18 spin-polarized electrons on Haldane's sphere at 2l = 41 with Coulomb repulsion

N = 18 spin-polarized electrons share the 42 orbitals of one Landau level on a sphere, a finite shell with l = 41/2. That is the value 2l = (5/2) N − 4 of Jain's ν = 2/5 state. With n_m the number of pairs of angular momentum 2l − m (m odd), and Haldane's pseudopotentials V_m as coefficients,
H = 0.4559 n₁ + 0.2885 n₃ + 0.2301 n₅ + 0.1984 n₇ + 0.178 n₉ + 0.1636 n₁₁ + 0.1529 n₁₃ + 0.1446 n₁₅ + 0.138 n₁₇ + 0.1327 n₁₉ + 0.1283 n₂₁ + 0.1247 n₂₃ + 0.1217 n₂₅ + 0.1192 n₂₇ + 0.1171 n₂₉ + 0.1155 n₃₁ + 0.1141 n₃₃ + 0.1131 n₃₅ + 0.1124 n₃₇ + 0.112 n₃₉ + 0.1118 n₄₁.
These are the rounded values for 1/r (in units of e²/εℓ) in the n = 0 Landau level, with r the chord in magnetic lengths ℓ and radius √(41/2). There is no neutralizing background. Bound the ground-state energy E.

Bounds are rounded outwards (lower ones down, upper ones up), and the certificate's constant down. Gaps come from the printed numbers.

The 21 numbers n_m ≥ 0 sum to 153. Spread evenly over the pair states they give 29.869, the mean energy of all 3.5×10¹¹ states. The occupations 100000111111000000000011111111000000001110 of the L_z orbitals give E ≤ 28.311. An unrestricted determinant (0.6 s) gives E ≤ 28.072. Gaps to the best upper bound are given as shares of the 1.797 gained below that mean.

Minimizing ⟨H⟩ over mean n_m, under conditions that every state obeys, bounds E from below. The rank-k density multipole has the square G_k = 18 + 2 Σ R_k(m) n_m ≥ 0, where the 6j symbol in R_k(m) = 42(−1)^m{41/2 41/2 41−m; 41/2 41/2 k} makes it a polynomial in x = (41 − m)(42 − m)/881.5 − 1: R₁ = x, R₂ = (5289 x² + 6 x − 1763)/3520.
With G₁ alone, the minimum 23.638 has n₁₁ ≈ 22.88 and n₁₃ ≈ 130.12, where R₁ ≈ 0.055, −0.079 and G₁ = 0. Dually, with rounded multipliers, every V_m ≥ 0.1591 + 0.0799 R₁, and Σ R_k n_m ≥ −9, so E ≥ 153·0.1591 − 9·0.0799 ≥ 23.623.
With G₁ and G₂ alone, the minimum 25.502 has n₇ ≈ 36.62, n₉ ≈ 78.94 and n₄₁ ≈ 37.44, where R₂ ≈ −0.316, −0.442, 1.000 and G₁ = G₂ = 0. Dually, again with rounded multipliers, every V_m ≥ 0.1749 + 0.1021 R₁ + 0.0389 R₂, so E ≥ 153·0.1749 − 9·0.1410 ≥ 25.490.
With G₁, …, G₃ alone, the minimum 26.602 has n₅ ≈ 53.16, n₇ ≈ 26.20, n₂₃ ≈ 70.33 and n₂₅ ≈ 3.31, where R₃ ≈ −0.434, −0.421, 0.347, 0.213 and G₁ = G₂ = G₃ = 0.
With G₁, …, G₄ alone, the minimum 27.040 has n₃ ≈ 12.87, n₅ ≈ 49.74, n₁₇ ≈ 40.99, n₁₉ ≈ 33.62 and n₄₁ ≈ 15.77, where R₄ ≈ −0.427, −0.316, 0.043, −0.158, 1.000 and G₁ = G₂ = G₃ = G₄ = 0.
Each row gives the bound, and the multipole that its minimum violates most, both from unrounded n_m.
conditions | E ≥ | gap | worst multipole | time
G_k, k ≤ 1 | 23.638 | 247% | G₂ = −133 | <1 ms
G_k, k ≤ 2 | 25.502 | 143% | G₃ = −132 | 1 ms
G_k, k ≤ 3 | 26.602 | 82% | G₄ = −78 | 2 ms
G_k, k ≤ 4 | 27.040 | 57% | G₅ = −62 | 3 ms
G_k, k ≤ 5 | 27.211 | 48% | G₁₆ = −24 | 4 ms
G_k, k ≤ 6 | 27.230 | 47% | G₂₉ = −30 | 5 ms
G_k, k ≤ 8 | 27.230 | 47% | G₂₉ = −30 | 6 ms
G_k, k ≤ 10 | 27.231 | 47% | G₂₉ = −24 | 9 ms
G_k, k ≤ 12 | 27.231 | 47% | G₂₉ = −24 | 20 ms
G_k, k ≤ 16 | 27.231 | 47% | G₁₈ = −18 | 30 ms
G_k, k ≤ 20 | 27.233 | 47% | G₂₉ = −12 | 50 ms
G_k, k ≤ 28 | 27.233 | 47% | G₂₉ = −9.5 | 0.1 s
G_k, k ≤ 41 | 27.233 | 47% | all ≥ 0 | 0.2 s
Onsager's choice, subtracting the potential's own multipole expansion, gives 24.322 (gap 209%).

A rounded certificate for the full linear program subtracts
0.07335 G₁ + 0.04882 G₂ + 0.02848 G₃ + 0.01387 G₄ + 0.00513 G₅ + 0.00112 G₆ + 0.00001 G₉ + 0.00009 G₁₆ + 0.00017 G₁₇ + 0.00012 G₁₈ + 0.00005 G₁₉ + 0.00002 G₂₉ + 0.00002 G₃₂
from H, leaving the constant −3.082500 and pair energies ≥ 0.198115. So E ≥ 153·0.198115 − 3.082500 ≥ 27.229. The best trial state's excess of 0.843 over that sits, by unrounded values, in n₁ (44%), G₃ (15%), G₂ (14%), G₄ (11%), G₁ (7%) and G₅ (5%), with the other 4% in smaller terms. The unrounded certificate, which isn't printed, proves the stronger 27.233.

For cubic O, O†O + OO† has no three-body part, so it constrains the n_m too. Its positivity for O = a†a†a† (T1: 57 blocks up to 7×7, 0.2 s) gives 27.275 (gap 44%). Adding O = a†a†a (T2: 61 blocks up to 21×21, 0.5 s) gives 27.540 (gap 30%). In all, 27.540 ≤ E ≤ 28.072, with the lower bound from the run with T2, whose own certificate isn't printed.

The mean n_m for m ≤ 19 at each optimum, and the structure factor from all the unrounded n_m (uncertified):
m | x | spread evenly | linear program | + T1, T2 | best trial
1 | 0.86 | 14.39 | 0 | 2.51 | 6.47
3 | 0.68 | 13.68 | 25.04 | 24.05 | 17.74
5 | 0.51 | 12.97 | 25.64 | 14.67 | 16.15
7 | 0.35 | 12.26 | 0 | 8.22 | 10.28
9 | 0.20 | 11.55 | 0 | 9.23 | 9.10
11 | 0.06 | 10.84 | 13.01 | 12.09 | 10.94
13 | −0.08 | 10.13 | 20.69 | 12.91 | 12.35
15 | −0.20 | 9.42 | 20.23 | 11.54 | 11.76
17 | −0.32 | 8.71 | 6.38 | 9.15 | 9.68
19 | −0.43 | 8.00 | 0 | 7.15 | 7.43
G_k/18 for k = 1, …, 12, linear program: 0, 0, 0, 0, 0, 0, 2.99, 3.16, 0, 0.47, 1.32, 0.44.
+ T1, T2: 0.00, 0.03, 0.08, 0.17, 0.31, 0.56, 1.85, 1.72, 1.30, 1.01, 0.79, 0.61.
Best trial: 0.05, 0.13, 0.24, 0.37, 0.49, 0.62, 1.61, 1.14, 0.83, 0.81, 0.75, 0.70.

Adding ⟨H⟩ ≤ 28.072 and extremizing each quantity proves that every ground state has 2.31 ≤ ⟨n₁⟩ ≤ 9.30, 5.91 ≤ ⟨n₃⟩ ≤ 26.64, 2.29 ≤ ⟨G₇⟩ ≤ 50.10 and G₁ ≤ 6.39. As L(L + 1) = 440.75 G₁, its angular momentum is L ≤ 52, out of a possible 216.